A ground-state bootstrap for the bond-alternating XXZ chain

Each cell n ∈ ℤ has two spins ½, with Pauli matrices (Xₙ, Yₙ, Zₙ) and (X′ₙ, Y′ₙ, Z′ₙ), and

H = Σₙ [XₙX′ₙ + YₙY′ₙ + ZₙZ′ₙ + 2 (X′ₙXₙ₊₁ + Y′ₙYₙ₊₁) + 0.5 Z′ₙZₙ₊₁].

Without a trial state, bound ⟨ZₙZ′ₙ⟩ and the energy per cell, e, in every translation-invariant ground state.

Bounds are rounded outwards (lower ones down, upper ones up). Widths and percentages come from the printed bounds.

A ground state is stationary and no local operator A can lower its energy, so ⟨[H, A]⟩ = 0 and ⟨A†[H, A]⟩ ≥ 0. For example,

[H, Xₙ] = 2i(−2Y′ₙ₋₁Zₙ + 0.5Z′ₙ₋₁Yₙ + YₙZ′ₙ − ZₙY′ₙ),
[H, Zₙ] = 2i(−2X′ₙ₋₁Yₙ + 2Y′ₙ₋₁Xₙ + XₙY′ₙ − YₙX′ₙ),
[H, X′ₙ] = 2i(−YₙZ′ₙ + ZₙY′ₙ + 0.5Y′ₙZₙ₊₁ − 2Z′ₙYₙ₊₁),
[H, Z′ₙ] = 2i(−XₙY′ₙ + YₙX′ₙ + 2X′ₙYₙ₊₁ − 2Y′ₙXₙ₊₁).

A semidefinite program over locally translation-invariant density matrices on four spins (ordered 1, 1′, 2, …) gives only ⟨ZₙZ′ₙ⟩ ≤ 1. Each line adds one equation, or the real part of one inequality, rescaled and with its strings translated to the origin. It was picked for its gain and brevity, from up to 12 violated ones tried at that step. Its value at the previous optimum and the program's new bound follow.
- A = Y₂ − iX′₁Z₂: ⟨2X₁X′₁ + 2Y₁Y′₁ + 2Z₁Z′₁ + 4X′₁X₂ − Y′₁Y₂ + Z′₁Z₂ + 2X′₁X′₂⟩ ≤ −4 (was 2.00), and now ⟨ZₙZ′ₙ⟩ ≤ 0.250.
- A = 2X′₁ − 2iY′₁Z₂ + iZ′₁Y₂: ⟨20X₁X′₁ + 18Y₁Y′₁ + 18Z₁Z′₁ − 36X′₁X₂ + 40Y′₁Y₂ + 25Z′₁Z₂ − 8X₁X₂ + 8Y₁Y₂ + 16Z₁Z₂ − 8X′₁X′₂⟩ ≤ −24 (was 84.32), and now ⟨ZₙZ′ₙ⟩ ≤ 0.149.
- A = X′₁X₂ + 2Y′₁Y₂: ⟨4X₁X′₁ + Y₁Y′₁ + 5Z₁Z′₁ − 2Z₁Z₂ − 2Z′₁Z′₂⟩ ≤ 0 (was 1.54), and now ⟨ZₙZ′ₙ⟩ ≤ 0.112.
- A = X′₁X₂ + 2Y′₁Y₂ − Z′₁Z₂: ⟨5X₁X′₁ + 2Y₁Y′₁ + 5Z₁Z′₁ + 2X₁X₂ + Y₁Y₂ − 2Z₁Z₂ + 2X′₁X′₂ + Y′₁Y′₂ − 2Z′₁Z′₂⟩ ≤ 0 (was 0.87), and now ⟨ZₙZ′ₙ⟩ ≤ 0.075.

Starting afresh from e ≤ 3.985:
- A = 2Z′₁ − Z₂ − 2iX′₁Y₂: ⟨9X₁X′₁ + 9Y₁Y′₁ + 8Z₁Z′₁ + 26X′₁X₂ + 26Y′₁Y₂ − 24Z′₁Z₂ + 8Y₁Y₂ + 4X′₁X′₂⟩ ≤ −24 (was 79.28), and now e ≤ 0.812.
- A = 2Y′₁ − Y₂ − iZ′₁X₂: ⟨6X₁X′₁ + 2Y₁Y′₁ + 6Z₁Z′₁ + 14X′₁X₂ − 6Y′₁Y₂ + 11Z′₁Z₂ + 4X₁X₂ + 2Z′₁Z′₂⟩ ≤ −9 (was 14.30), and now e ≤ 0.591.
- A = 2X₂ + 2iY′₁Z₂ − iZ′₁Y₂: ⟨20X₁X′₁ + 18Y₁Y′₁ + 18Z₁Z′₁ − 24X′₁X₂ + 40Y′₁Y₂ + 25Z′₁Z₂ − 8X₁X₂ − 8X′₁X′₂ + 16Y′₁Y′₂ + 8Z′₁Z′₂⟩ ≤ −36 (was 93.02), and now e ≤ −1.400.
The short conditions tried left ⟨ZₙZ′ₙ⟩ ≥ −1 almost or wholly unchanged.

The state may be averaged over complex conjugation and over the Pauli strings that commute with H, which settles many equations. With the remaining ones that fit the window (for single strings A within it), and the inequalities of all A on k adjacent spins, the bounds are as follows. Where a smaller program happened to certify slightly more, the tables keep its bound. Widths are those of e, relative to the estimate |e| ≈ 4.82148 from the trial state below.

spins | k | equations | ⟨ZₙZ′ₙ⟩ | e | width / |e| | time
3 | 1 | 0 | −1 to 0.972 | −5.175 to 0.001 | 107% | 0.09 s
4 | 2 | 0 | −0.951 to 0.026 | −5.175 to −3.424 | 36% | 0.1 s
5 | 3 | 12 | −0.611 to −0.102 | −4.917 to −4.148 | 16% | 0.5 s
6 | 4 | 36 | −0.296 to −0.136 | −4.917 to −4.750 | 3.5% | 17 s

A matrix-product state of bond dimension 32 has ⟨ZₙZ′ₙ⟩ = −0.1921 and proves e ≤ −4.82148. On six spins:

conditions | ⟨ZₙZ′ₙ⟩
equations only | −0.897 to 1
equations, k = 1 | −0.897 to 0.646
equations, k = 2 | −0.691 to −0.076
equations, k = 3 | −0.502 to −0.110
equations, k = 4 | −0.296 to −0.136
e ≤ −4.82148 only | −0.497 to −0.080
equations, k = 4, e ≤ −4.82148 | −0.296 to −0.163

The interval from commutators, of width 0.160, is 2.6 times narrower than the one from the trial energy, of width 0.417. On six spins positivity alone gives e ≥ −4.917, and commutators add nothing to these digits. Without a trial state, the best bounds are −0.296 ≤ ⟨ZₙZ′ₙ⟩ ≤ −0.136 and −4.917 ≤ e ≤ −4.750. They come from the first table's row for six spins. The programs' certificates are not printed.